Bosons with frustrated hopping on the anisotropic triangular lattice at fixed chemical potential: moment bootstrap

Each site of the infinite anisotropic triangular lattice (parallel chains, joined by zigzag bonds) holds any number of bosons, n = b†b. A site has 2 chain bonds and 4 zigzag bonds.
H = Σ_chain (b_i†b_j + h.c.) + ¼ Σ_zigzag (b_i†b_j + h.c.) + 4 Σ n_i(n_i − 1) − 3 Σ n_i.
Bound e, the lowest energy per site over all particle numbers.

Bounds and proved ranges are rounded outwards (lower ends down, upper ends up). Gaps come from the rounded bounds.

For a first lower bound, dropping (b_i + b_j)†(b_i + b_j) ≥ 0 from every bond leaves 4n(n − 1) − 6n on each site. For n = 0, 1, 2, … this convex function starts 0, −6, −4, 6, so e ≥ −6.

Trial states give the upper bounds −3.165 from a mean-field product with ⟨n⟩ = 1.00 and |⟨b⟩| = 0.67; −3.364 from a product of clusters of 4 sites.

The bootstrap works with the moments of a large periodic lattice's ground state, which stays a ground state when averaged over the space group, complex conjugation and the global phase. Let 1 be a neighbour of site 0 across a chain bond and 2 be a neighbour across a zigzag bond, and average over the choices. Then
e = −3⟨n⟩ + 4⟨b†²b²⟩ + 2⟨b₀†b₁⟩ + ⟨b₀†b₂⟩.
Minimizing this under constraints that the ground state obeys gives a lower bound. For any operators O, the matrix ⟨O†O′⟩ is positive (positivity), and ⟨[H, O]⟩ = 0 (stationarity). As no O can lower the energy, the matrix G(O, O′) = ½⟨O†[H, O′] + O′†[H, O]⟩ is positive too (stability). For example,
G(b, b) = 3⟨n⟩ − 8⟨b†²b²⟩ − 2⟨b₀†b₁⟩ − ⟨b₀†b₂⟩
G(b†, b†) = −3 + 13⟨n⟩ + 8⟨b†²b²⟩ + 2⟨b₀†b₁⟩ + ⟨b₀†b₂⟩
G(n, n) = −2⟨b₀†b₁⟩ − ⟨b₀†b₂⟩
G(b², b²) = −2⟨b†²b²⟩ − 16⟨b†³b³⟩ − 4⟨b₀†²b₀b₁⟩ − 2⟨b₀†²b₀b₂⟩
G(b†b², b†b²) = −5⟨b†²b²⟩ − 21⟨b†³b³⟩ − 8⟨b†⁴b⁴⟩ − 4⟨b₀†²b₀b₁⟩ − 2⟨b₀†²b₀b₂⟩ − 2⟨b₀†³b₀²b₁⟩ − ⟨b₀†³b₀²b₂⟩
G(b†², b†²) = 4 + 104⟨n⟩ + 98⟨b†²b²⟩ + 16⟨b†³b³⟩ + 8⟨b₀†b₁⟩ + 4⟨b₀†b₂⟩ + 4⟨b₀†²b₀b₁⟩ + 2⟨b₀†²b₀b₂⟩
G(b, b†b²) = −5⟨b†²b²⟩ − 8⟨b†³b³⟩ − 2⟨b₀†²b₀b₁⟩ − ⟨b₀†²b₀b₂⟩

The first rung is positivity for the operators 1, b₀², b₀³, and b, b† and n on site 0 and its 6 neighbours. Later rungs add stationarity and stability, which grow with the moments in use, and these groups of operators with their adjoints (not counting any that the first rung has):
hops (12 operators): b_i†b_j, n_j on bonds at site 0
far (24 operators): b within two steps
cubics (62 operators): b_i, n_i b_i, n_i b_j, b_i†b_j² on the hops' bonds
pairs (25 operators): b_i², b_i b_j there
quartics (37 operators): b_i†²b_i², b_i†²b_i b_j, n_i n_j there
integers: ⟨O†(n₀ − m)(n₀ − m − 1)O′⟩ is positive, for m = 0…3 and O of degree 2 or less
Each dual certificate is checked in interval arithmetic. Its residual is controlled by a priori bounds ⟨b†ᵏbᵏ⟩ ≤ 1.8, 1.4, 0.76, 0.60, … for k = 1, 2, …, which follow from G(bᵏ, bᵏ) ≥ 0.

Each row keeps the earlier constraints. Where there was a choice, the first column shows the gap that each candidate would leave, and the best was taken. Gaps to −3.364 are relative to the size of the best trial state's hopping energy, which is 0.786.
gap if added | added | moments | largest matrix | e ≥ | gap | seconds (other candidates excluded)
– | first rung | 15 | 8 | −5.134 | 225% | 0.03
– | stationarity and stability | 26 | 8 | −5.134 | 225% | 0.03
hops 66%, far 225%, cubics 68%, pairs 225%, quartics 208%, integers 216% | hops | 154 | 20 | −3.885 | 66% | 0.09
far 66%, cubics 48%, pairs 57%, quartics 43%, integers 66% | quartics | 409 | 57 | −3.703 | 43% | 0.4
far 43%, cubics 40%, pairs 43%, integers 42% | cubics | 1050 | 57 | −3.677 | 40% | 4
far 33%, pairs 40%, integers 40% | far | 1371 | 57 | −3.624 | 33% | 8
pairs 33%, integers 33% | integers | 1371 | 57 | −3.620 | 33% | 7
– | pairs | 1371 | 57 | −3.620 | 33% | 9
The last rung has 133 stationarity equations. Its gap is 58% without stability, 48%* without quartics, 42% without cubics, 39% without far, 38% without hops and still 33% without any one of integers, stationarity or pairs. An asterisk means that the solver stalled short of the optimum, and the entry is the best that was certified with those constraints or some of them.

Some optimal moments of the first and last rungs follow. They are uncertified, and quantities at an optimum use their unrounded values. Extremizing a moment on the last rung, with the energy held below the best trial state's, proves a range for it. A dash marks a first-rung moment that isn't in e, or a range that wasn't calculated.
moment | first rung | last rung | proved range
⟨n⟩ | 1.13 | 1.01 | 0.87 to 1.13
⟨b†²b²⟩ | 0.15 | 0.17 | 0.05 to 0.35
⟨b₀†b₁⟩ | −1.10 | −0.58 | −0.72 to −0.26
⟨b₀†b₂⟩ | −0.142 | −0.084 | –
⟨n₀n₁⟩ | – | 0.956 | –
⟨b†³b³⟩ | – | 0.005 | –
At the last optimum, G(b, b†b²)² ≤ G(b, b) G(b†b², b†b²) reads 0.173² ≤ 2.96 × 0.499. The bounds leave open whether the density is exactly 1. In all, −3.620 ≤ e ≤ −3.364. Fitted to the last rung's moments, the operator A ≈ b₀ + 2.78n₀b₀ + Σ_chain b_j + 0.37 Σ_zigzag b_j − 0.19n₀ Σ_chain b_j − 0.053n₀ Σ_zigzag b_j + 0.38 Σ_chain n_j b_j + 0.36 Σ_zigzag n_j b_j has ⟨A†A⟩ = 0.0096 before rounding, against 1.0 for its first term alone, so its square is a nearly tight constraint.

With stationarity, stability, hops, quartics and cubics added, at other chemical potentials:
coefficient of Σ n | e ≥ | trial state's e | ⟨n⟩
−1 | −1.79 | −1.46 | 0.59 to 1.04
−5 | −5.88 | −5.49 | 0.95 to 1.51
−7 | −8.69 | −8.17 | 1.21 to 1.83